A ground-state bootstrap for the XXZ chain in a longitudinal field

Each site n ∈ ℤ has a spin ½, with Pauli matrices Xₙ, Yₙ, Zₙ, and

H = Σₙ [XₙXₙ₊₁ + YₙYₙ₊₁ + 0.25 ZₙZₙ₊₁ − 0.5 Zₙ].

Without a trial state, bound ⟨ZₙZₙ₊₁⟩ and the energy per site, e, in every translation-invariant ground state.

Bounds are rounded outwards (lower ones down, upper ones up). Widths and percentages come from the printed bounds.

A ground state is stationary and no local operator A can lower its energy, so ⟨[H, A]⟩ = 0 and ⟨A†[H, A]⟩ ≥ 0. Here

[H, Xₙ] = 2i(−0.5Yₙ − Yₙ₋₁Zₙ + 0.25Zₙ₋₁Yₙ + 0.25YₙZₙ₊₁ − ZₙYₙ₊₁),
[H, Yₙ] = 2i(0.5Xₙ + Xₙ₋₁Zₙ − 0.25Zₙ₋₁Xₙ − 0.25XₙZₙ₊₁ + ZₙXₙ₊₁),
[H, Zₙ] = 2i(−Xₙ₋₁Yₙ + Yₙ₋₁Xₙ + XₙYₙ₊₁ − YₙXₙ₊₁).

A semidefinite program over locally translation-invariant density matrices on three spins gives only ⟨ZₙZₙ₊₁⟩ ≥ −1. Each line adds one equation, or the real part of one inequality, rescaled and with its strings translated to the origin. It was picked for its gain and brevity, from up to 12 violated ones tried at that step. Its value at the previous optimum and the program's new bound follow. Any last steps that gained almost nothing are left out.
- A = 2Z₁ − iX₁Y₂ + iY₁X₂: ⟨14X₁X₂ + 14Y₁Y₂ − 7Z₁Z₂ + 4X₁X₃ + 4Y₁Y₃ − Z₁Z₃⟩ ≤ −8 (was 6.00), and now ⟨ZₙZₙ₊₁⟩ ≥ −0.842.

Starting afresh from ⟨ZₙZₙ₊₁⟩ ≤ 1:
- A = Y₁ − 2Y₂ + 2iX₁Z₂: ⟨13Z₁ − 38X₁X₂ − 4Y₁Y₂ − 17Z₁Z₂ − 16X₁X₃ − 2Z₁Z₃⟩ ≥ 18 (was −19.00), and now ⟨ZₙZₙ₊₁⟩ ≤ 0.381.
- A = X₁ − 2X₂ − 2iY₁Z₂: ⟨13Z₁ − 4X₁X₂ − 38Y₁Y₂ − 17Z₁Z₂ − 16Y₁Y₃ − 2Z₁Z₃⟩ ≥ 18 (was −7.24), and now ⟨ZₙZₙ₊₁⟩ ≤ 0.124.
- A = 2X₁ − iY₁ + 2iZ₁Y₂: ⟨3Z₁ + 14X₁X₂ + 30Y₁Y₂ + 9Z₁Z₂ + 16Y₁Y₃ + X₁X₂Z₃ − 4X₁Z₂X₃ + 4Y₁Z₂Y₃ + Z₁Y₂Y₃⟩ ≤ −12 (was −11.40), and still ⟨ZₙZₙ₊₁⟩ ≤ 0.124.
- A = X₁ − 2iY₁ − 2Z₁X₂: ⟨3Z₁ + 30X₁X₂ + 14Y₁Y₂ + 9Z₁Z₂ + 16X₁X₃ + 4X₁Z₂X₃ + Y₁Y₂Z₃ − 4Y₁Z₂Y₃ + Z₁X₂X₃⟩ ≤ −12 (was −10.83), and now ⟨ZₙZₙ₊₁⟩ ≤ 0.109.

Starting afresh from e ≤ 1.417:
- A = 2X₁Z₂ + 2iY₁Z₂ + Z₁X₂: ⟨9Z₁ − 36X₁X₂ − 38Y₁Y₂ − Z₁Z₂ − 16Y₁Y₃ + X₁X₂Z₃ + 4X₁Z₂X₃ + 4Y₁Z₂Y₃ + 16Z₁X₂X₃ + 17Z₁Y₂Y₃⟩ ≥ 8 (was −90.67), and now e ≤ 0.551.
- A = X₁ + 2iY₁ + Z₁X₂: ⟨28Z₁ − 42X₁X₂ − 14Y₁Y₂ − 12Z₁Z₂ − 16X₁X₃ + 4X₁Z₂X₃ + Y₁Y₂Z₃ − 4Y₁Z₂Y₃ + Z₁X₂X₃⟩ ≥ 24 (was −40.65), and now e ≤ −0.132.
- A = 2X₁X₂ + 2Y₁Y₂ + Z₁Z₂: ⟨5X₁X₂ + 5Y₁Y₂ + 2Z₁Z₂ − 4X₁X₃ − 4Y₁Y₃ − 2Z₁Z₃⟩ ≤ 0 (was 5.63), and now e ≤ −0.211.

The state may be averaged over complex conjugation and over the Pauli strings that commute with H, which settles many equations. With the remaining ones that fit the window (for single strings A within it), and the inequalities of all A on k adjacent spins, the bounds are as follows. Widths are those of e, relative to the estimate |e| ≈ 1.41053 from the trial state below.

spins | k | equations | ⟨ZₙZₙ₊₁⟩ | e | width / |e| | time
3 | 2 | 2 | −0.744 to −0.054 | −1.600 to −0.819 | 55% | 0.06 s
4 | 3 | 10 | −0.563 to −0.197 | −1.545 to −1.067 | 34% | 0.2 s
5 | 3 | 44 | −0.502 to −0.257 | −1.494 to −1.157 | 24% | 0.7 s
6 | 3 | 184 | −0.500 to −0.264 | −1.4617 to −1.179 | 20% | 7 s

A matrix-product state of bond dimension 32 has ⟨ZₙZₙ₊₁⟩ = −0.4216 and proves e ≤ −1.41053. On six spins:

conditions | ⟨ZₙZₙ₊₁⟩
equations only | −0.689 to 1
equations, k = 1 | −0.689 to 1
equations, k = 2 | −0.540 to −0.079
equations, k = 3 | −0.500 to −0.264
e ≤ −1.41053 only | −0.611 to −0.277
equations, k = 3, e ≤ −1.41053 | −0.497 to −0.308

The interval from commutators, of width 0.236, is 1.4 times narrower than the one from the trial energy, of width 0.334. On six spins positivity alone gives e ≥ −1.4621, and commutators raise that to −1.4617, closing about 0.8% of its gap to −1.41053. Without a trial state, the best bounds are −0.500 ≤ ⟨ZₙZₙ₊₁⟩ ≤ −0.264 and −1.4617 ≤ e ≤ −1.179. They come from the first table's row for six spins. The programs' certificates are not printed.